Four protons and four neutrons in the 0f7/2 shell with J = 0 and J = 7 pairing: bounds on the lowest I = 4, T = 0 level

Four protons and four neutrons occupy one j = 7/2 orbit, a finite basis of 16 states, as in the simplest model of ⁴⁸Cr on a ⁴⁰Ca core. In MeV,
H = −n₀ − 0.5 n₇,
where n_J counts the pairs of angular momentum J = 0, …, 7 (isospin 1 for even J, 0 for odd). Bound E, the lowest of the 18 levels with total spin I = 4 and isospin T = 0.

Bounds are rounded outwards (lower ones down, upper ones up), and the certificate's collected terms down. Gaps and percentages come from the printed numbers.

⟨H⟩ depends only on the mean n_J ≥ 0, so minimizing it under any conditions that every state obeys bounds E from below. There are 8·7/2 = 28 pairs, so E ≥ 28·(−1) = −28. Written as a sum over pairs, T² fixes Y = n₀ + n₂ + n₄ + n₆ at T(T + 1)/2 + 3·8·6/8 = 18. Likewise I² fixes X = 2 n₁ + 6 n₂ + 12 n₃ + 20 n₄ + 30 n₅ + 42 n₆ + 56 n₇ at I(I + 1) + 8·6·j(j + 1) = 20 + 756 = 776. These sum rules give −17.86, at n₀ = 90/7, n₆ = 36/7 and n₇ = 10.

The square of the rank-k multipole operator (k = 2, …, 7) can't be negative. Recoupled into pairs, it is G_k = 8 + 2 Σ R_k(J) n_J ≥ 0, with R_k(J) = −8(−1)^J{7/2 7/2 J; 7/2 7/2 k} (a 6j symbol). The isovector one (k ≥ 1) is G′_k = 24 + 2 (Σ_(J even) − 3 Σ_(J odd)) R_k(J) n_J ≥ 0. The SO(5) quasi-spin Casimir gives n₀ = [(8 − v)(14 − v)/4 + t(t + 1)]/8 at seniority v and reduced isospin t. State counting allows (v, t) = (2, 1), (4, 2), (4, 0), (6, 1) and (8, 0), with n₀ = 5/2, 2, 5/4, 3/4 and 0, so n₀ ≤ 5/2.

Of these 14 inequalities the minimum violates eight. Each step imposes the violated one that raises the bound most. Only the closest runners-up are named, and bounds come from the unrounded minima.
1. Imposing n₀ ≤ 5/2 gives E ≥ −7.50, at n₀ = 5/2, n₂ = 47/7, n₄ = 123/14 and n₇ = 10. In its place, G₇ (which was −18) would give −10.18, G′₁ (which was −45) would give −12.01 and G₅ (which was −19) would give −12.14.
2. G′₁ = 24 − (126 n₀ − 354 n₁ + 102 n₂ − 234 n₃ + 46 n₄ − 18 n₅ − 42 n₆ + 294 n₇)/63 is −45.0 there. Imposing G′₁ ≥ 0 gives E ≥ −5.87, at n₀ = 5/2, n₁ = 59/18, n₂ = 43/6, n₆ = 25/3 and n₇ = 121/18. In its place, G₇ (which was −4.5) would give −7.02.
3. G′₂ = 24 + (210 n₀ − 510 n₁ + 98 n₂ − 30 n₃ − 70 n₄ + 330 n₅ − 70 n₆ − 294 n₇)/105 is −4.61 there. Imposing G′₂ ≥ 0 gives E ≥ −5.76, at n₀ = 5/2, n₁ ≈ 2.381, n₂ = 43/6, n₃ = 11/10, n₆ = 25/3 and n₇ = 176/27. In its place, G₃ (which was −7.5) would give no gain.
4. G₃ = 8 − (462 n₀ + 286 n₁ + 22 n₂ − 186 n₃ − 202 n₄ + 6 n₅ + 238 n₆ − 98 n₇)/231 is −5.57 there. Imposing G₃ ≥ 0 gives E ≥ −5.70, at n₀ = 5/2, n₁ = 39/22, n₂ ≈ 5.21, n₃ ≈ 1.85, n₄ ≈ 3.20, n₆ ≈ 7.09 and n₇ ≈ 6.38. In its place, G′₇ (which was −0.25) would give −5.76.
Now all 14 hold. For a certificate, subtract the conditions with rounded multipliers, collect terms, and give all 28 pairs the lowest coefficient:
H ≥ H − 0.988 (5/2 − n₀) − 0.0447 G′₁ − 0.0169 G′₂ − 0.0124 G₃ − 0.219 (Y − 18) + 0.00176 (X − 776)
≥ −1.4714 − 0.1506 n₀ − 0.1503 n₁ − 0.1507 n₂ − 0.1501 n₃ − 0.1508 n₄ − 0.0128 n₅ − 0.1509 n₆ − 0.1508 n₇
≥ −1.4714 − 28·0.1509 ≥ −5.70.
Leaving out one group at a time, the linear program falls to −6.70 without the G′_k, to −6.57 without seniority and to −5.76 without the odd-rank G_k, and can spare the even-rank G_k.

Trial states in this sector bound E from above. One of greatest G₂, with n_J ≈ 1.71, 1.38, 4.90, 1.70, 4.36, 1.80, 7.03, 5.13, gives E ≤ −4.27. The best I = 4, T = 0 vector in 289 determinants (30 ms), with n_J ≈ 2.42, 1.06, 2.94, 1.55, 5.96, 2.92, 6.68, 4.47, gives E ≤ −4.65. The best vector's excess of 1.05 MeV over −5.70 comes from the certificate's terms (multiplier times value in the unrounded state), led by 0.1381·2.92 for n₅ (38%), 0.0447·6.21 for G′₁ (26%), 0.0169·14.2 for G′₂ (23%), 0.988·0.0823 for (5/2 − n₀) (8%) and 0.0124·2.96 for G₃ (3%). The other 2% is rounding and smaller terms.

For O of the form a†a†a† (T1) or a†a†a (T2), the three-body terms of O†O + OO† ≥ 0 cancel, which leaves 37 matrix conditions on the n_J, of size ≤ 8. Step 4 violates 18, above all T2 at rank 3/2 and isospin 1/2. That one implies −9 n₀ − 60 n₁ + 35 n₂ + 8 n₃ + 37 n₄ + 155 n₅ − 37 n₆ − 28 n₇ ≥ 0, where step 4 has −254, and this cut alone gives −5.50. With all 37, a minimum (uncertified) has n_J ≈ 2.50, 1.43, 4.11, 1.66, 4.32, 1.62, 7.08, 5.30.
conditions | E ≥ | gap | time
sum rules | −17.86 | 688% | <1 ms
linear program | −5.70 | 55% | 2 ms
+ T1 | −5.34 | 36% | 30 ms
+ T2 | −5.15 | 26% | 70 ms
Gaps to the upper bound are shares of the 1.92 MeV of binding below −2.73, the mean energy of all T = 0 states. So −5.15 ≤ E ≤ −4.65 MeV, with the lower bound from the T2 row, whose own certificate isn't printed.

Nearby spins have these numbers of levels, two lower bounds and upper bound.
I | levels | linear program | + T1, T2 | E ≤
0 | 6 | −6.61 | −5.74 | −5.72
1 | 3 | −3.93 | −3.34 | −2.54
2 | 13 | −5.67 | −5.13 | −4.90
3 | 9 | −4.45 | −3.90 | −3.23
4 | 18 | −5.70 | −5.15 | −4.65
5 | 12 | −5.22 | −4.68 | −4.20
6 | 17 | −5.73 | −5.18 | −4.60
7 | 11 | −4.52 | −3.97 | −3.37
The lowest T = 0 level lies at or below −5.72. Run on all 16 possible spins, listed or not, the linear program leaves I = 0 or 6 for it, the least bound among the rest being −5.70 at I = 4. Adding T1 and T2 proves that I = 0, the least bound among the rest being −5.29 at I = 8, where only the linear program was run.